# A lower bound for every wave function made of electron pairs in fixed orbitals: 6 electrons in 5 orbitals of silanethione with the three bonds at Si in one plane

Silanethione (H₂SSi, SMILES S=[SiH2]), with the three bonds at Si in one plane. Its heavy atoms lie in the xy plane. Bond lengths in Å: S–Si 1.98; Si–H3 1.45. We keep 6 electrons in 5 localized RHF/6-31G orbitals, and freeze the other 26. Filled in the mean field: 1 = σ(Si–H3), 2 = π(S–Si), 3 = pz(S). Empty: 4 = π*(S–Si), 5 = σ*(Si–H3). Only h_pp and the Coulomb and exchange integrals are kept, as no others matter below.

H = Σ h_pq E_pq + ½ Σ (pq|rs) (E_pq E_rs − δ_qr E_ps), where E_pq = a†_p↑ a_q↑ + a†_p↓ a_q↓. It is defined by these rounded integrals, in units of 10 millihartree, with h_pq = h_qp and (pq|rs) = (qp|rs) = (rs|pq). Any others are zero.
h11 = −201, h22 = −187, h33 = −189, h44 = −161, h55 = −137
(11|11) = 57, (11|22) = 22, (11|33) = 19, (11|44) = 29, (11|55) = 50, (22|22) = 37, (22|33) = 36, (22|44) = 30, (22|55) = 24, (33|33) = 44, (33|44) = 28, (33|55) = 22, (44|44) = 33, (44|55) = 30, (55|55) = 48
(12|12) = 1, (14|14) = 2, (15|15) = 12, (23|23) = 2, (24|24) = 8, (25|25) = 1, (34|34) = 1, (35|35) = 2, (45|45) = 2

Proved bounds are rounded outwards, the gaps between them come from the printed numbers, and a number after “at most” is rounded up. Means, estimates and other approximate numbers below are rounded one at a time, so a list of them can miss its exact total in the last digit, and one that shows as zero may just be small.

Let E be the lowest energy of 6 electrons among states in which each of these orbitals is either empty or doubly occupied (seniority zero). They include perfect pairing, the antisymmetrized geminal power and pair coupled cluster in these orbitals, so a lower bound on E limits the expectation value of H in any of those wave functions.

## Pairs as hard-core bosons

Let b_p = a_p↓ a_p↑ and N_p = b_p†b_p, which is 0 or 1. The b of different orbitals commute, and b_p b_p† = 1 − N_p. On these states
H = Σ_p (2 h_pp + (pp|pp)) N_p + Σ_{p<q} (4 (pp|qq) − 2 K_pq) N_p N_q + Σ_{p<q} K_pq (b_p†b_q + b_q†b_p),
with K_pq = (pq|pq). Count departures from the mean-field state Φ by x_i = 1 − N_i for its filled orbitals and x_a = N_a for its empty ones. Then the first two sums are
D = −714 + 183 x1 + 111 x2 + 118 x3 + 37 x4 + 128 x5 + 86 x1x2 + 76 x1x3 − 112 x1x4 − 176 x1x5 + 140 x2x3 − 104 x2x4 − 94 x2x5 − 110 x3x4 − 84 x3x5 + 116 x4x5

## A trial state

Moving a pair from i to a raises D by some Δ. If that were the only excitation, it would have the amplitude −t, with t = K/(Δ/2 + √(Δ²/4 + K²)), and would lower the energy by K t. These are the main ones.

| i → a | K | Δ | t | K t |
| --- | --- | --- | --- | --- |
| 1 → 4 | 2 | 108 | 0.019 | 0.04 |
| 1 → 5 | 12 | 135 | 0.088 | 1.06 |
| 2 → 4 | 8 | 44 | 0.176 | 1.41 |
| 2 → 5 | 1 | 145 | 0.007 | 0.01 |
| 3 → 4 | 1 | 45 | 0.022 | 0.02 |
| 3 → 5 | 2 | 162 | 0.012 | 0.02 |

Tuning the amplitudes numerically for the lowest energy gives
ψ = exp(−0.02 b4†b1 − 0.09 b5†b1 − 0.18 b4†b2 − 0.01 b4†b3 − 0.01 b5†b3) Φ.
Summing exactly over its 9 configurations gives ⟨x⟩ ≈ (0.008, 0.031, 0.000, 0.032, 0.008). D has the mean −711.47 and the hops −5.04, both rounded up, so E ≤ −716.51.

## A nearly linear bound on D

The squares will need a positive multiple of each x, so first get rid of most of D's products. They are large, but they are nearly those of the square of the total charge. With y_i = −x_i and y_a = x_a, the sum Σ y is zero, so we may subtract (Σ λ_p y_p)(Σ y). That takes λ_p + λ_q from the coefficient of each y_p y_q, and λ_p from that of x_p, as x² = x. If every y_p y_q had the same coefficient, taking each λ to be half of it would remove them all. In general we tune the λ numerically for the best final bound, together with the bounds on the products that remain. That tuning allows the square of any combination of the b, or of the b†, and not only the simpler squares in the next section. Tuning the λ, with general squares and nothing rounded, reaches a lower bound of about −716.59 (computed, not proved). With
λ = (47, 39, 29, 65, 55),
D = −714 + 136 x1 + 72 x2 + 89 x3 − 28 x4 + 73 x5 − 74 x1x5 + 72 x2x3 − 16 x3x4 − 4 x4x5
Drop the positive products. Bound each negative one by its own x, using x_p (1 − x_q) ≥ 0:
−74 x1x5 ≥ −29 x1 − 45 x5, −16 x3x4 ≥ −16 x3, −4 x4x5 ≥ −4 x5
That leaves
D ≥ −714 + 107 x1 + 72 x2 + 73 x3 − 28 x4 + 24 x5

## Squares that vanish to first order

To first order in its amplitudes, a state like ψ is annihilated by B_i = b_i† + Σ_a t_ia b_a† and by B_a = b_a + Σ_i t_ia b_i. Subtract Σ z_p B_p†B_p from H. That removes the hop between i and a exactly if t_ia = K_ia/(z_i + z_a). The squares of the B also contain z_p x_p + r_p (1 − x_p), where r_p = Σ_q z_q t_pq², which we round up, and the r are what lowers the bound. A hop c between two filled or two empty orbitals becomes a square when |c| (x_p + x_q) is added, so that is taken from the x too. The z should be as large as all this allows. Subtracting μ Σ y trades the filled orbitals' coefficients against the empty ones'. The numerically tuned value μ = −50 leaves room for
z = (56.6, 20, 20.9, 20.9, 72.6)
B1 = b1† + (2/77.5) b4† + (12/129.2) b5†
B2 = b2† + (8/40.9) b4† + (1/92.6) b5†
B3 = b3† + (1/41.8) b4† + (2/93.5) b5†
B4 = b4 + (2/77.5) b1 + (8/40.9) b2 + (1/41.8) b3
B5 = b5 + (12/129.2) b1 + (1/92.6) b2 + (2/93.5) b3

The squares' cross terms also change the hops between two filled or two empty orbitals, to c = K_pq − Σ_s z_s t_ps t_qs. The table below adds up their unrounded sizes for each orbital, and rounds up. The c are about
0.82 for 1–2, −0.16 for 1–3, 1.89 for 2–3, 1.81 for 4–5

| orbital | coefficient of x, with μ | z | r | sizes of its leftover hops | what is left |
| --- | --- | --- | --- | --- | --- |
| 1 | 57 | 56.6 | 0.641 | 0.98 | 0.061 |
| 2 | 22 | 20 | 0.809 | 2.71 | 0.099 |
| 3 | 23 | 20.9 | 0.046 | 2.05 | 0.096 |
| 4 | 22 | 20.9 | 0.815 | 1.82 | 0.095 |
| 5 | 74 | 72.6 | 0.501 | 1.82 | 0.081 |

No leftover is negative. Hence E ≥ −714 − 0.641 − 0.809 − 0.046 − 0.815 − 0.501 = −716.812.

The lower bound is at most 0.31 below the upper bound. Evaluating each nonnegative part in ψ shows where that slack lies.

| part | slack |
| --- | --- |
| the squares for the filled orbitals | 0.02 |
| the squares for the empty orbitals | 0.03 |
| the squares for the leftover hops | 0.18 |
| the products that were dropped or bounded | 0.05 |
| the leftover terms in x, and rounding | 0.01 |
| rounding of the total and of the rows above | 0.02 |

## Putting the other hops to work

A hop K between two filled or two empty orbitals was paid for by the plain square of b_p + b_q or its adjoint, which doesn't vanish on ψ. Use the square of B_p + B_q instead. It pays for part of the main hops as well, and should win back up to about K Σ_s (t_ps + t_qs)².

| hop | K | estimated gain |
| --- | --- | --- |
| 1–2 | 1 | 0.06 |
| 2–3 | 2 | 0.10 |
| 4–5 | 2 | 0.12 |

Do this for 1–2, 2–3 and 4–5. So subtract Σ Z_pq B_p†B_q, where the matrix Z has z on its diagonal and these K off it, and is positive definite. The amplitudes must now solve Σ_j Z_ij t_ja + Σ_b t_ib Z_ba = K_ia, and r_p = Σ t_pq Z_qs t_sp. With μ = −50, take
z = (57.3, 22.4, 22.7, 22.5, 74.3)
B1 = b1† + 0.0206 b4† + 0.0908 b5†
B2 = b2† + 0.1769 b4† + 0.0053 b5†
B3 = b3† + 0.0134 b4† + 0.0202 b5†
B4 = b4 + 0.0206 b1 + 0.1769 b2 + 0.0134 b3
B5 = b5 + 0.0908 b1 + 0.0053 b2 + 0.0202 b3

The squares' cross terms also change the hops between two filled or two empty orbitals, to c = K_pq − Z_pq − Σ t_ps Z_su t_uq. The table below adds up their unrounded sizes for each orbital, and rounds up. The c are about
−0.15 for 1–2, −0.15 for 1–3, −0.07 for 2–3, −0.16 for 4–5

| orbital | coefficient of x, with μ | z | r | sizes of its leftover hops | what is left |
| --- | --- | --- | --- | --- | --- |
| 1 | 57 | 57.3 | 0.63 | 0.3 | 0.03 |
| 2 | 22 | 22.4 | 0.71 | 0.22 | 0.09 |
| 3 | 23 | 22.7 | 0.036 | 0.22 | 0.116 |
| 4 | 22 | 22.5 | 0.747 | 0.16 | 0.087 |
| 5 | 74 | 74.3 | 0.484 | 0.16 | 0.024 |

No leftover is negative. Rounding the amplitudes leaves hops between filled and empty orbitals whose sizes add up to at most 0.014. Hence E ≥ −714 − 0.63 − 0.71 − 0.036 − 0.747 − 0.484 − 0.014 = −716.621.

The lower bound is at most 0.12 below the upper bound. Evaluating each nonnegative part in ψ shows where that slack lies.

| part | slack |
| --- | --- |
| the squares for the filled orbitals | 0.00 |
| the squares for the empty orbitals | 0.01 |
| the squares for the leftover hops | 0.01 |
| the products that were dropped or bounded | 0.05 |
| the leftover terms in x, and rounding | 0.02 |
| rounding of the total and of the rows above | 0.03 |

## Testing a natural-orbital functional

Piris's functional PNOF7 prescribes the means of x_p x_q and b_p†b_q directly, without a wave function. Pair the orbitals as 1–5 and 2–4, and let φ_p = √(⟨x_p⟩(1 − ⟨x_p⟩)). The two orbitals of a pair are excited together, with ⟨b_i†b_a⟩ = −φ_i. Orbitals of different pairs are excited independently, and yet have ⟨b_p†b_q⟩ = −φ_p φ_q. With ⟨x⟩ = 0.009 and 0.034 for the pairs, which is near its minimum, and 0 for any other orbital, its energy is about −716.66. That is below the bound, so no paired state has these means, and some part of the proof must be negative for them.

| part | value for PNOF7 |
| --- | --- |
| the squares for the filled orbitals | −0.05 |
| the squares for the empty orbitals | −0.07 |
| the squares for the leftover hops | 0.03 |
| the products that were dropped or bounded | 0.03 |
| the leftover terms in x, and rounding | 0.02 |

## Result

So, rounding outwards, −716.63 ≤ E ≤ −716.51 is proved for this Hamiltonian. The window is 0.12 wide (about 1.2 millihartree), against the 2.51 by which the upper bound lies below the mean-field determinant. Diagonalizing in floating point gives E ≈ −716.53, which isn't part of the proof.

# The same method for 6 electrons in 5 orbitals of silanethione with the three bonds at Si each 16° out of plane

Silanethione (H₂SSi, SMILES S=[SiH2]), with the three bonds at Si each 16° out of plane. Its heavy atoms lie in the xy plane. Bond lengths in Å: S–Si 1.98; Si–H3 1.45. We keep 6 electrons in 5 localized RHF/6-31G orbitals, and freeze the other 26. Filled in the mean field: 1 = σ(Si–H3), 2 = π(S–Si), 3 = pz(S). Empty: 4 = π*(S–Si), 5 = σ*(Si–H3). Only h_pp and the Coulomb and exchange integrals are kept, as no others matter below.

H = Σ h_pq E_pq + ½ Σ (pq|rs) (E_pq E_rs − δ_qr E_ps), where E_pq = a†_p↑ a_q↑ + a†_p↓ a_q↓. It is defined by these rounded integrals, in units of 10 millihartree, with h_pq = h_qp and (pq|rs) = (qp|rs) = (rs|pq). Any others are zero.
h11 = −202, h22 = −187, h33 = −189, h44 = −164, h55 = −138
(11|11) = 57, (11|22) = 23, (11|33) = 20, (11|44) = 28, (11|55) = 50, (22|22) = 36, (22|33) = 35, (22|44) = 32, (22|55) = 24, (33|33) = 45, (33|44) = 29, (33|55) = 22, (44|44) = 33, (44|55) = 29, (55|55) = 48
(12|12) = 1, (14|14) = 2, (15|15) = 12, (23|23) = 2, (24|24) = 10, (25|25) = 1, (34|34) = 1, (35|35) = 1, (45|45) = 2

Let E be the lowest energy of 6 electrons among states in which each of these orbitals is either empty or doubly occupied (seniority zero).

## Pairs as hard-core bosons

On these states
H = Σ_p (2 h_pp + (pp|pp)) N_p + Σ_{p<q} (4 (pp|qq) − 2 K_pq) N_p N_q + Σ_{p<q} K_pq (b_p†b_q + b_q†b_p),
with K_pq = (pq|pq). Count departures from the mean-field state Φ by x_i = 1 − N_i for its filled orbitals and x_a = N_a for its empty ones. Then the first two sums are
D = −712 + 177 x1 + 112 x2 + 117 x3 + 35 x4 + 128 x5 + 90 x1x2 + 80 x1x3 − 108 x1x4 − 176 x1x5 + 136 x2x3 − 108 x2x4 − 94 x2x5 − 114 x3x4 − 86 x3x5 + 112 x4x5

## A trial state

| i → a | K | Δ | t | K t |
| --- | --- | --- | --- | --- |
| 1 → 4 | 2 | 104 | 0.019 | 0.04 |
| 1 → 5 | 12 | 129 | 0.0922 | 1.11 |
| 2 → 4 | 10 | 39 | 0.241 | 2.41 |
| 2 → 5 | 1 | 146 | 0.007 | 0.01 |
| 3 → 4 | 1 | 38 | 0.026 | 0.03 |
| 3 → 5 | 1 | 159 | 0.006 | 0.01 |

Tuning the amplitudes numerically for the lowest energy gives
ψ = exp(−0.01 b4†b1 − 0.09 b5†b1 − 0.24 b4†b2 − 0.01 b4†b3 − 0.01 b5†b3) Φ.
Summing exactly over its 9 configurations gives ⟨x⟩ ≈ (0.008, 0.054, 0.000, 0.055, 0.008). D has the mean −708.8106 and the hops −6.7394, both rounded up, so E ≤ −715.55.

## A nearly linear bound on D

With y_i = −x_i and y_a = x_a, the sum Σ y is zero, so we may subtract (Σ λ_p y_p)(Σ y). Tuning the λ, with general squares and nothing rounded, reaches a lower bound of about −715.57 (computed, not proved). With
λ = (45, 45, 37, 63, 49),
D = −712 + 132 x1 + 67 x2 + 80 x3 − 28 x4 + 79 x5 − 2 x1x3 − 82 x1x5 + 54 x2x3 − 14 x3x4
Drop the positive products. Bound each negative one by its own x, using x_p (1 − x_q) ≥ 0:
−2 x1x3 ≥ −2 x3, −82 x1x5 ≥ −82 x5, −14 x3x4 ≥ −14 x3
That leaves
D ≥ −712 + 132 x1 + 67 x2 + 64 x3 − 28 x4 − 3 x5

## Squares that vanish to first order

Subtract Σ z_p B_p†B_p from H. That removes the hop between i and a exactly if t_ia = K_ia/(z_i + z_a). The numerically tuned value μ = −45 leaves room for
z = (86.4, 20.4, 17, 16.7, 41)
B1 = b1† + (2/103.1) b4† + (12/127.4) b5†
B2 = b2† + (10/37.1) b4† + (1/61.4) b5†
B3 = b3† + (1/33.7) b4† + (1/58) b5†
B4 = b4 + (2/103.1) b1 + (10/37.1) b2 + (1/33.7) b3
B5 = b5 + (12/127.4) b1 + (1/61.4) b2 + (1/58) b3

The squares' cross terms also change the hops between two filled or two empty orbitals, to c = K_pq − Σ_s z_s t_ps t_qs. The table below adds up their unrounded sizes for each orbital, and rounds up. The c are about
0.85 for 1–2, −0.08 for 1–3, 1.85 for 2–3, 1.74 for 4–5

| orbital | coefficient of x, with μ | z | r | sizes of its leftover hops | what is left |
| --- | --- | --- | --- | --- | --- |
| 1 | 87 | 86.4 | 0.371 | 0.93 | 0.041 |
| 2 | 22 | 20.4 | 1.225 | 2.71 | 0.115 |
| 3 | 19 | 17 | 0.027 | 1.94 | 0.087 |
| 4 | 17 | 16.7 | 1.53 | 1.75 | 0.08 |
| 5 | 42 | 41 | 0.778 | 1.75 | 0.028 |

No leftover is negative. Hence E ≥ −712 − 0.371 − 1.225 − 0.027 − 1.53 − 0.778 = −715.931.

The lower bound is at most 0.39 below the upper bound.

| part | slack |
| --- | --- |
| the squares for the filled orbitals | 0.04 |
| the squares for the empty orbitals | 0.04 |
| the squares for the leftover hops | 0.28 |
| the products that were dropped or bounded | 0.01 |
| the leftover terms in x, and rounding | 0.02 |

## Putting the other hops to work

A hop K between two filled or two empty orbitals was paid for by the plain square of b_p + b_q or its adjoint, which doesn't vanish on ψ. Use the square of B_p + B_q instead.

| hop | K | estimated gain |
| --- | --- | --- |
| 1–2 | 1 | 0.10 |
| 2–3 | 2 | 0.18 |
| 4–5 | 2 | 0.19 |

Do this for 1–2, 2–3 and 4–5. So subtract Σ Z_pq B_p†B_q, where the matrix Z has z on its diagonal and these K off it, and is positive definite. The amplitudes must now solve Σ_j Z_ij t_ja + Σ_b t_ib Z_ba = K_ia, and r_p = Σ t_pq Z_qs t_sp. With μ = −45, take
z = (87.1, 22.8, 18.8, 18.1, 42.5)
B1 = b1† + 0.0149 b4† + 0.0923 b5†
B2 = b2† + 0.2432 b4† + 0.006 b5†
B3 = b3† + 0.0131 b4† + 0.0157 b5†
B4 = b4 + 0.0149 b1 + 0.2432 b2 + 0.0131 b3
B5 = b5 + 0.0923 b1 + 0.006 b2 + 0.0157 b3

The squares' cross terms also change the hops between two filled or two empty orbitals, to c = K_pq − Z_pq − Σ t_ps Z_su t_uq. The table below adds up their unrounded sizes for each orbital, and rounds up. The c are about
−0.13 for 1–2, −0.07 for 1–3, −0.07 for 2–3, −0.19 for 4–5

| orbital | coefficient of x, with μ | z | r | sizes of its leftover hops | what is left |
| --- | --- | --- | --- | --- | --- |
| 1 | 87 | 87.1 | 0.372 | 0.21 | 0.062 |
| 2 | 22 | 22.8 | 1.078 | 0.21 | 0.068 |
| 3 | 19 | 18.8 | 0.015 | 0.14 | 0.075 |
| 4 | 17 | 18.1 | 1.392 | 0.19 | 0.102 |
| 5 | 42 | 42.5 | 0.749 | 0.19 | 0.059 |

No leftover is negative. Rounding the amplitudes leaves hops between filled and empty orbitals whose sizes add up to at most 0.011. Hence E ≥ −712 − 0.372 − 1.078 − 0.015 − 1.392 − 0.749 − 0.011 = −715.617.

The lower bound is at most 0.07 below the upper bound.

| part | slack |
| --- | --- |
| the squares for the filled orbitals | 0.00 |
| the squares for the empty orbitals | 0.01 |
| the squares for the leftover hops | 0.02 |
| the products that were dropped or bounded | 0.01 |
| the leftover terms in x, and rounding | 0.02 |
| rounding of the total and of the rows above | 0.01 |

## Testing a natural-orbital functional

Piris's functional PNOF7 prescribes the means of x_p x_q and b_p†b_q directly, without a wave function. Pair the orbitals as 1–5 and 2–4, and let φ_p = √(⟨x_p⟩(1 − ⟨x_p⟩)). With ⟨x⟩ = 0.011 and 0.061 for the pairs, which is near its minimum, and 0 for any other orbital, its energy is about −715.79. That is below the bound, so no paired state has these means, and some part of the proof must be negative for them.

| part | value for PNOF7 |
| --- | --- |
| the squares for the filled orbitals | −0.11 |
| the squares for the empty orbitals | −0.14 |
| the squares for the leftover hops | 0.04 |
| the products that were dropped or bounded | 0.00 |
| the leftover terms in x, and rounding | 0.02 |
| rounding of the total and of the rows above | 0.02 |

## Result

So, rounding outwards, −715.62 ≤ E ≤ −715.55 is proved for this Hamiltonian. The window is 0.07 wide (about 0.70 millihartree), against the 3.55 by which the upper bound lies below the mean-field determinant. Diagonalizing in floating point gives E ≈ −715.56, which isn't part of the proof.

# The same method for 6 electrons in 5 orbitals of silanethione with the three bonds at Si each 32° out of plane

Silanethione (H₂SSi, SMILES S=[SiH2]), with the three bonds at Si each 32° out of plane. Its heavy atoms lie in the xy plane. Bond lengths in Å: S–Si 1.98; Si–H3 1.45. We keep 6 electrons in 5 localized RHF/6-31G orbitals, and freeze the other 26. Filled in the mean field: 1 = σ(Si–H3), 2 = π(S–Si), 3 = pz(S). Empty: 4 = π*(S–Si), 5 = σ*(Si–H3). Only h_pp and the Coulomb and exchange integrals are kept, as no others matter below.

H = Σ h_pq E_pq + ½ Σ (pq|rs) (E_pq E_rs − δ_qr E_ps), where E_pq = a†_p↑ a_q↑ + a†_p↓ a_q↓. It is defined by these rounded integrals, in units of 10 millihartree, with h_pq = h_qp and (pq|rs) = (qp|rs) = (rs|pq). Any others are zero.
h11 = −205, h22 = −185, h33 = −189, h44 = −170, h55 = −141
(11|11) = 56, (11|22) = 25, (11|33) = 21, (11|44) = 26, (11|55) = 49, (22|22) = 34, (22|33) = 32, (22|44) = 33, (22|55) = 27, (33|33) = 46, (33|44) = 32, (33|55) = 22, (44|44) = 34, (44|55) = 27, (55|55) = 47
(12|12) = 1, (14|14) = 2, (15|15) = 12, (23|23) = 2, (24|24) = 12, (25|25) = 2, (34|34) = 1, (35|35) = 1, (45|45) = 1

Let E be the lowest energy of 6 electrons among states in which each of these orbitals is either empty or doubly occupied (seniority zero).

## Pairs as hard-core bosons

On these states
H = Σ_p (2 h_pp + (pp|pp)) N_p + Σ_{p<q} (4 (pp|qq) − 2 K_pq) N_p N_q + Σ_{p<q} K_pq (b_p†b_q + b_q†b_p),
with K_pq = (pq|pq). Count departures from the mean-field state Φ by x_i = 1 − N_i for its filled orbitals and x_a = N_a for its empty ones. Then the first two sums are
D = −716 + 172 x1 + 114 x2 + 124 x3 + 28 x4 + 127 x5 + 98 x1x2 + 84 x1x3 − 100 x1x4 − 172 x1x5 + 124 x2x3 − 108 x2x4 − 104 x2x5 − 126 x3x4 − 86 x3x5 + 106 x4x5

## A trial state

| i → a | K | Δ | t | K t |
| --- | --- | --- | --- | --- |
| 1 → 4 | 2 | 100 | 0.020 | 0.04 |
| 1 → 5 | 12 | 127 | 0.0937 | 1.12 |
| 2 → 4 | 12 | 34 | 0.3174 | 3.81 |
| 2 → 5 | 2 | 137 | 0.015 | 0.03 |
| 3 → 4 | 1 | 26 | 0.038 | 0.04 |
| 3 → 5 | 1 | 165 | 0.006 | 0.01 |

Tuning the amplitudes numerically for the lowest energy gives
ψ = exp(−0.02 b4†b1 − 0.09 b5†b1 − 0.32 b4†b2 − 0.01 b5†b2 − 0.01 b4†b3 − 0.01 b5†b3) Φ.
Summing exactly over its 10 configurations gives ⟨x⟩ ≈ (0.008, 0.093, 0.000, 0.093, 0.008). D has the mean −711.75 and the hops −9.22, both rounded up, so E ≤ −720.97.

## A nearly linear bound on D

With y_i = −x_i and y_a = x_a, the sum Σ y is zero, so we may subtract (Σ λ_p y_p)(Σ y). Tuning the λ, with general squares and nothing rounded, reaches a lower bound of about −721.01 (computed, not proved). With
λ = (45, 53, 39, 55, 51),
D = −716 + 127 x1 + 61 x2 + 85 x3 − 27 x4 + 76 x5 − 76 x1x5 + 32 x2x3 − 32 x3x4 + 4 x3x5
Keep each positive product k_ia x_i x_a whose filled and empty orbitals are joined by a hop, and drop the other positive products. Bound each negative one by its own x, using x_p (1 − x_q) ≥ 0:
−76 x1x5 ≥ −27 x1 − 49 x5, −32 x3x4 ≥ −32 x3
That leaves
D ≥ −716 + 100 x1 + 61 x2 + 53 x3 − 27 x4 + 27 x5 + 4 x3x5

## Squares that vanish to first order

Subtract Σ z_p B_p†B_p from H. Subtract the square of b_i†b_a + t_ia too, with the weight k_ia, which uses up a kept product and costs k_ia t_ia². That removes the hop between i and a exactly if t_ia = K_ia/(z_i + z_a + k_ia). The numerically tuned value μ = −40 leaves room for
z = (59.7, 20.2, 11.1, 14.7, 66.8)
B1 = b1† + (2/74.4) b4† + (12/126.5) b5†
B2 = b2† + (12/34.9) b4† + (2/87) b5†
B3 = b3† + (1/25.8) b4† + (1/81.9) b5†
B4 = b4 + (2/74.4) b1 + (12/34.9) b2 + (1/25.8) b3
B5 = b5 + (12/126.5) b1 + (2/87) b2 + (1/81.9) b3

The squares' cross terms also change the hops between two filled or two empty orbitals, to c = K_pq − Σ_s z_s t_ps t_qs. The table below adds up their unrounded sizes for each orbital, and rounds up. The c are about
0.72 for 1–2, −0.09 for 1–3, 1.79 for 2–3, 0.68 for 4–5

| orbital | coefficient of x, with μ | z | r | sizes of its leftover hops | what is left |
| --- | --- | --- | --- | --- | --- |
| 1 | 60 | 59.7 | 0.612 | 0.82 | 0.092 |
| 2 | 21 | 20.2 | 1.774 | 2.51 | 0.064 |
| 3 | 13 | 11.1 | 0.033 | 1.88 | 0.053 |
| 4 | 13 | 14.7 | 2.448 | 0.69 | 0.058 |
| 5 | 67 | 66.8 | 0.55 | 0.69 | 0.06 |

No leftover is negative. The terms k t² add up to at most 0.001. Hence E ≥ −716 − 0.612 − 1.774 − 0.033 − 2.448 − 0.55 − 0.001 = −721.418.

The lower bound is at most 0.45 below the upper bound.

| part | slack |
| --- | --- |
| the squares for the filled orbitals | 0.03 |
| the squares for the empty orbitals | 0.04 |
| the squares for the leftover hops | 0.34 |
| the squares of the b_i†b_a + t | 0.00 |
| the products that were dropped or bounded | 0.02 |
| the leftover terms in x, and rounding | 0.02 |

## Putting the other hops to work

A hop K between two filled or two empty orbitals was paid for by the plain square of b_p + b_q or its adjoint, which doesn't vanish on ψ. Use the square of B_p + B_q instead.

| hop | K | estimated gain |
| --- | --- | --- |
| 1–2 | 1 | 0.15 |
| 2–3 | 2 | 0.30 |
| 4–5 | 1 | 0.15 |

Do this for 1–2, 2–3 and 4–5. So subtract Σ Z_pq B_p†B_q, where the matrix Z has z on its diagonal and these K off it, and is positive definite. The amplitudes must now solve Σ_j Z_ij t_ja + Σ_b t_ib Z_ba + k_ia t_ia = K_ia, and r_p = Σ t_pq Z_qs t_sp. With μ = −39, take
z = (61.2, 23.1, 13.8, 14.1, 66.2)
B1 = b1† + 0.0211 b4† + 0.0939 b5†
B2 = b2† + 0.3209 b4† + 0.0175 b5†
B3 = b3† + 0.0124 b4† + 0.0113 b5†
B4 = b4 + 0.0211 b1 + 0.3209 b2 + 0.0124 b3
B5 = b5 + 0.0939 b1 + 0.0175 b2 + 0.0113 b3

The squares' cross terms also change the hops between two filled or two empty orbitals, to c = K_pq − Z_pq − Σ t_ps Z_su t_uq. The table below adds up their unrounded sizes for each orbital, and rounds up. The c are about
−0.23 for 1–2, −0.08 for 1–3, −0.07 for 2–3, −0.29 for 4–5

| orbital | coefficient of x, with μ | z | r | sizes of its leftover hops | what is left |
| --- | --- | --- | --- | --- | --- |
| 1 | 61 | 61.2 | 0.594 | 0.32 | 0.074 |
| 2 | 22 | 23.1 | 1.484 | 0.31 | 0.074 |
| 3 | 14 | 13.8 | 0.011 | 0.15 | 0.061 |
| 4 | 12 | 14.1 | 2.438 | 0.3 | 0.038 |
| 5 | 66 | 66.2 | 0.553 | 0.3 | 0.053 |

No leftover is negative. Rounding the amplitudes leaves hops between filled and empty orbitals whose sizes add up to at most 0.011. The terms k t² add up to at most 0.001. Hence E ≥ −716 − 0.594 − 1.484 − 0.011 − 2.438 − 0.553 − 0.011 − 0.001 = −721.092.

The lower bound is at most 0.13 below the upper bound.

| part | slack |
| --- | --- |
| the squares for the filled orbitals | 0.00 |
| the squares for the empty orbitals | 0.01 |
| the squares for the leftover hops | 0.05 |
| the squares of the b_i†b_a + t | 0.00 |
| the products that were dropped or bounded | 0.02 |
| the leftover terms in x, and rounding | 0.03 |
| rounding of the total and of the rows above | 0.02 |

## Testing a natural-orbital functional

Piris's functional PNOF7 prescribes the means of x_p x_q and b_p†b_q directly, without a wave function. Pair the orbitals as 1–5 and 2–4, and let φ_p = √(⟨x_p⟩(1 − ⟨x_p⟩)). With ⟨x⟩ = 0.011 and 0.099 for the pairs, which is near its minimum, and 0 for any other orbital, its energy is about −721.28. That is below the bound, so no paired state has these means, and some part of the proof must be negative for them.

| part | value for PNOF7 |
| --- | --- |
| the squares for the filled orbitals | −0.17 |
| the squares for the empty orbitals | −0.15 |
| the squares for the leftover hops | 0.10 |
| the squares of the b_i†b_a + t | 0.00 |
| the products that were dropped or bounded | 0.00 |
| the leftover terms in x, and rounding | 0.03 |

## Result

So, rounding outwards, −721.10 ≤ E ≤ −720.97 is proved for this Hamiltonian. The window is 0.13 wide (about 1.3 millihartree), against the 4.97 by which the upper bound lies below the mean-field determinant. Diagonalizing in floating point gives E ≈ −720.98, which isn't part of the proof.